Anharmonic zero-point energy of FHgCl

In dimensionless normal coordinates q ∈ ℝ⁴, without rotational and Coriolis terms, model FHgCl by H = Σωᵢ(pᵢ² + qᵢ²)/2 + V₃ + V₄ + 0.02Σqᵢ⁶, with pᵢ = −i∂ᵢ. In cm⁻¹, ω₁ = 587 (Hg–F stretch), ω₂ = 375 (Hg–Cl stretch), ω₃ = 132 (bend) and ω₄ = 132 (bend), and

V₃ = −28q₁³ − 13q₁²q₂ + 5.3q₁q₂² + 20(q₁q₃² + q₁q₄²) − 15q₂³ + 2.6(q₂q₃² + q₂q₄²),
V₄ = 1.9q₁⁴ + 0.39q₁²q₂² − 4.7(q₁²q₃² + q₁²q₄²) + 0.76q₂⁴ − 0.66(q₂²q₃² + q₂²q₄²) + 0.45(q₃⁴ + q₄⁴) + 0.89q₃²q₄².

These are the leading terms, rounded, of a fit to B3LYP/def2-TZVPP gradients, and the sextic wall is added by hand. Bound the lowest eigenvalue E. All claims are about this model, not about experiment.

Bounds, including any figure marked "at least", are rounded outwards (lower ones down, upper ones up), and the threshold for t is rounded up. Widths and percentages come from the printed numbers.

The wall is needed. Without it, the potential along q = t(1, 0, 1, 0) is 359.5t² − 8t³ − 2.35t⁴, negative beyond t = 10.8, so a wave packet moved out there has arbitrarily low energy.

The harmonic ground state has energy 613, plus ¾(1.9 + 0.76 + 0.9) + ¼(0.39 − 9.4 − 1.32 + 0.89) = 0.31 from V₄ and 0.15 from the wall. So E ≤ 613.46. At second order, V₃'s mean slopes lower this by 19.35²/1174 + 26.4²/750 = 1.248, and its three-quantum states by 0.757 (0.334 from q₁³). The result, 611.455, is no bound.

For polynomials Wᵢ(q), ‖(∂ᵢ + Wᵢ)ψ‖² ≥ 0 says that pᵢ² ≥ ∂ᵢWᵢ − Wᵢ². So E ≥ L if the potential plus Σωᵢ(∂ᵢWᵢ − Wᵢ²)/2 − L is a sum of squares. A semidefinite program finds W and Gram matrices of sizes 16, 8, 8 and 3, which are then made exact and checked. The slack is the distance from L to the best upper bound, 611.462, relative to the 2.00 by which the harmonic state lies above that.

terms in Wᵢ | coefficients | L | slack | time
linear | 8 | 411.0 | 10000% | 200 ms
linear, and qᵢ², qᵢ³ | 14 | 572.9 | 1930% | 100 ms
any quadratic (without qᵢ³) | 22 | 524.7 | 4340% | 200 ms
cubic in qᵢ and one other mode | 42 | 611.30 | 8.1% | 100 ms
any cubic | 48 | 611.31 | 7.6% | 200 ms

Ritz's method gives E ≤ 612.219 with up to 2 quanta (15 states), 611.464 with up to 4 quanta (70 states) and 611.462 with up to 6 quanta (210 states). Up to 14 quanta change none of these digits.

The last certificate's largest terms are

W₁ ≈ 0.9978q₁ − 0.0476q₁² − 0.0331 + 0.0225q₃² + 0.0225q₄²
W₂ ≈ 1.0002q₂ − 0.0476 − 0.0399q₂² − 0.0112q₁² + 0.0094q₁q₂
W₃ ≈ 0.9977q₃ + 0.0517q₁q₃ − 0.0149q₁²q₃ + 0.0114q₂q₃ + 0.0026q₃³
W₄ ≈ 0.9977q₄ + 0.0517q₁q₄ − 0.0149q₁²q₄ + 0.0114q₂q₄ + 0.0026q₄³

To first order, −28q₁³ calls for 3·(−28)/1761 = −0.048 as the coefficient of q₁² in W₁; the optimum has −0.048. The dual program is a relaxation: it minimizes the energy over moments of q that obey just these inequalities. The next table gives the fall in L when one Wᵢ alone is kept linear, and uncertified moments for linear W / cubic W / the best Ritz state.

mode | loss | ⟨q⟩ | ⟨q²⟩ | ⟨q⁴⟩
1 (587) | 57 | −0.048 / 0.033 / 0.033 | 0.827 / 0.507 / 0.506 | 33.30 / 0.74 / 0.77
2 (375) | 23 | 0.043 / 0.071 / 0.070 | 0.646 / 0.508 / 0.508 | 21.53 / 0.77 / 0.78
3 (132) | 0.13 | 0 | 0.851 / 0.502 / 0.502 | 50.10 / 0.78 / 0.75
4 (132) | 0.13 | 0 | 0.851 / 0.502 / 0.502 | 50.10 / 0.78 / 0.75

Of the first row's slack, the second row (one-mode terms) removes 81%, and the fourth (those and pairs of modes) 99.919%. For this model of FHgCl, 611.31 ≤ E ≤ 611.462, a width of 0.025% of E. The harmonic value 613 is too high by at least 1.5, and the second-order one is not excluded. With the wall raised from 0.02, the same methods give [611.53, 611.78] (width 0.25) at 0.06 and [612.19, 612.83] (width 0.64) at 0.2.

Gaps and ratios use the printed bounds unless stated. Intermediate decimals and uncertified values are each rounded from full precision. The final lower bound is the row 'any cubic', and needs its whole certificate, not just the terms printed.